Three gravitating masses, 1, 2 and 3

In the 3D continuum (ħ = 1), three particles with masses 1, 2 and 3 have
H = p₁²/2 + p₂²/4 + p₃²/6 − 2/r₁₂ − 3/r₁₃ − 6/r₂₃.
E is the bottom of the spectrum at zero total momentum.

Final and intermediate bounds are rounded outwards (lower ones down, upper ones up), with their coefficients rounded in the safe direction and the minima after the result to the nearest. Gaps come from the printed bounds.

1. Pairs. If the momentum k is conjugate to a separation r, then ak² − g/r is a hydrogen atom, so at least −g²/(4a). A sum of such terms is at least the sum of their minima. If each particle splits its kinetic energy equally among its pairs, they get a = 3/8, 1/3, 5/24, and E ≥ −(4/(3/8) + 9/(1/3) + 36/(5/24))/4 = −3157/60 ≥ −52.62.

2. Pairs at zero total momentum. Each of these momenta is conjugate to its pair's separation, and is squared using p₁ + p₂ + p₃ = 0:
k₁₂ = 5p₁/6 − p₂/6, k₁₂² = 5p₁²/6 + p₂²/6 − 5p₃²/36
k₁₃ = 0.9p₁ − p₃/10, k₁₃² = 0.9p₁² − 0.09p₂² + p₃²/10
k₂₃ = 0.6p₂ − 0.4p₃, k₂₃² = −0.24p₁² + 0.6p₂² + 0.4p₃²
The kinetic energy is at least 0.266k₁₂² + 0.416k₁₃² + 0.405k₂₃², term by term:
p₁²: (5/6)·0.266 + 0.9·0.416 − 0.24·0.405 ≤ 1/2
p₂²: (1/6)·0.266 − 0.09·0.416 + 0.6·0.405 ≤ 1/4
p₃²: −(5/36)·0.266 + 0.1·0.416 + 0.4·0.405 ≤ 1/6
So E ≥ −(4/0.266 + 9/0.416 + 36/0.405)/4 ≥ −31.40.

3. Local energy. The positive ψ = exp(−4r₁₂/3 − 9r₁₃/4 − 7.2r₂₃) cancels every 1/r, and by Barta's inequality E is at least the least value of
Hψ/ψ = −4/3 − 27/8 − 21.6 − 3·cos θ₁ − 4.8·cos θ₂ − 5.4·cos θ₃,
where θᵢ is the triangle's angle at i. With unit vectors eᵢ along the opposite sides, taken round the triangle, Σ wᵢ cos θᵢ = w₁w₂w₃(Σ 1/wᵢ² − |Σ eᵢ/wᵢ|²)/2. Dropping the square leaves (5.4·4.8/3 + 5.4·3/4.8 + 4.8·3/5.4)/2 = 8809/1200. So E ≥ −33.65.

4. A trial state. Any state's mean energy bounds E from above. Put r₁₂ = x + y, r₁₃ = x + z, r₂₃ = y + z, with volume r₁₂r₁₃r₂₃ dx dy dz. For the weight exp(−αx − βy − γz), let Π = αβγ. In units of 1/Π³, the overlap (the integral of 1) is 2(α + β + γ)(αβ + αγ + βγ) − 4Π, and the integral of 1/r₁₂ is 2α²β² + (α + β + γ)Π. By parts, ψ = e^(−F) has ⟨p²⟩ = ⟨∇²F⟩/2. Take ψ = exp(−r₁₂ − 3r₁₃/2 − 9r₂₃/2).
ψ² has (α, β, γ) = (5, 11, 12), Π = 660 and overlap 2·28·247 − 4·660 = 11192. 1/r₁₂ gives 2·55² + 18480 = 24530, 1/r₁₃ gives 2·60² + 18480 = 25680 and 1/r₂₃ gives 2·132² + 18480 = 53328.
Then p₁² gives 24530 + (3/2)·25680 = 63050, p₂² gives 24530 + (9/2)·53328 = 264506 and p₃² gives (3/2)·25680 + (9/2)·53328 = 278496. The kinetic energy is (1/2)·63050 + (1/4)·264506 + (1/6)·278496 = 288135/2 and the net attraction is 2·24530 + 3·25680 + 6·53328 = 446068.
Multiplying the exponents by λ gives ⟨H⟩ ≤ 12.873λ² − 39.855λ. At λ ≈ 1.548, E ≤ −39.855²/(4·12.873) ≤ −30.84.

Result: −31.40 ≤ E ≤ −30.84. Relative to the trial state's total binding, 30.84, the gaps are 70.6% (equal shares), 1.8% (tuned shares) and 9.1% (local energy). A large basis gives −30.86 (uncertified), 0.54 above the lower bound and 0.02 below the upper.

In the trial state at λ = 1.548, ⟨p₁²⟩ ≈ 13.500, ⟨p₂²⟩ ≈ 56.633 and ⟨p₃²⟩ ≈ 59.628. The pair terms of step 2 then average:
12: 0.266·12.407 − 2·3.3928 ≈ −3.49, against the minimum −3.76
13: 0.416·13.016 − 3·3.5519 ≈ −5.24, against the minimum −5.41
23: 0.405·54.591 − 6·7.3760 ≈ −22.15, against the minimum −22.22

Second case. Three particles with masses 1, 2 and 3 have
H = p₁²/2 + p₂²/4 + p₃²/6 − 1/r₁₂ − 1/r₁₃ − 1/r₂₃.

1. Pairs. If each particle splits its kinetic energy equally among its pairs, they get a = 3/8, 1/3, 5/24, and E ≥ −(1/(3/8) + 1/(1/3) + 1/(5/24))/4 = −157/60 ≥ −2.617.

2. Pairs at zero total momentum.
k₁₂ = 2p₁/3 − p₂/3, k₁₂² = 2p₁²/3 + p₂²/3 − 2p₃²/9
k₁₃ = 0.7p₁ − 0.3p₃, k₁₃² = 0.7p₁² − 0.21p₂² + 0.3p₃²
k₂₃ = 0.6p₂ − 0.4p₃, k₂₃² = −0.24p₁² + 0.6p₂² + 0.4p₃²
The kinetic energy is at least 0.421k₁₂² + 0.426k₁₃² + 0.331k₂₃², term by term:
p₁²: (2/3)·0.421 + 0.7·0.426 − 0.24·0.331 ≤ 1/2
p₂²: (1/3)·0.421 − 0.21·0.426 + 0.6·0.331 ≤ 1/4
p₃²: −(2/9)·0.421 + 0.3·0.426 + 0.4·0.331 ≤ 1/6
So E ≥ −(1/0.421 + 1/0.426 + 1/0.331)/4 ≥ −1.936.

3. Local energy. The positive ψ = exp(−2r₁₂/3 − 3r₁₃/4 − 1.2r₂₃) cancels every 1/r, and by Barta's inequality E is at least the least value of
Hψ/ψ = −1/3 − 3/8 − 0.6 − (1/2)·cos θ₁ − 0.4·cos θ₂ − 0.3·cos θ₃,
where θᵢ is the triangle's angle at i. Dropping the square leaves ((1/2)·0.4/0.3 + (1/2)·0.3/0.4 + 0.4·0.3/(1/2))/2 = 769/1200. So E ≥ −1.950.

4. A trial state. Take ψ = exp(−3r₁₂/2 − 2r₁₃ − 3r₂₃).
ψ² has (α, β, γ) = (7, 9, 10), Π = 630 and overlap 2·26·223 − 4·630 = 9076. 1/r₁₂ gives 2·63² + 16380 = 24318, 1/r₁₃ gives 2·70² + 16380 = 26180 and 1/r₂₃ gives 2·90² + 16380 = 32580.
Then p₁² gives (3/2)·24318 + 2·26180 = 88837, p₂² gives (3/2)·24318 + 3·32580 = 134217 and p₃² gives 2·26180 + 3·32580 = 150100. The kinetic energy is (1/2)·88837 + (1/4)·134217 + (1/6)·150100 = 1235873/12 and the net attraction is 24318 + 26180 + 32580 = 83078.
Multiplying the exponents by λ gives ⟨H⟩ ≤ 11.348λ² − 9.1535λ. At λ ≈ 0.4033, E ≤ −9.1535²/(4·11.348) ≤ −1.845.

Result: −1.936 ≤ E ≤ −1.845. Relative to the trial state's total binding, 1.845, the gaps are 41.8% (equal shares), 4.9% (tuned shares) and 5.7% (local energy). A large basis gives −1.848 (uncertified).

In the trial state at λ = 0.4033, ⟨p₁²⟩ ≈ 1.5920, ⟨p₂²⟩ ≈ 2.4053 and ⟨p₃²⟩ ≈ 2.6899. The pair terms of step 2 then average:
12: 0.421·1.2653 − 1.0806 ≈ −0.548, against the minimum −0.594
13: 0.426·1.4163 − 1.1633 ≈ −0.560, against the minimum −0.587
23: 0.331·2.1371 − 1.4477 ≈ −0.740, against the minimum −0.755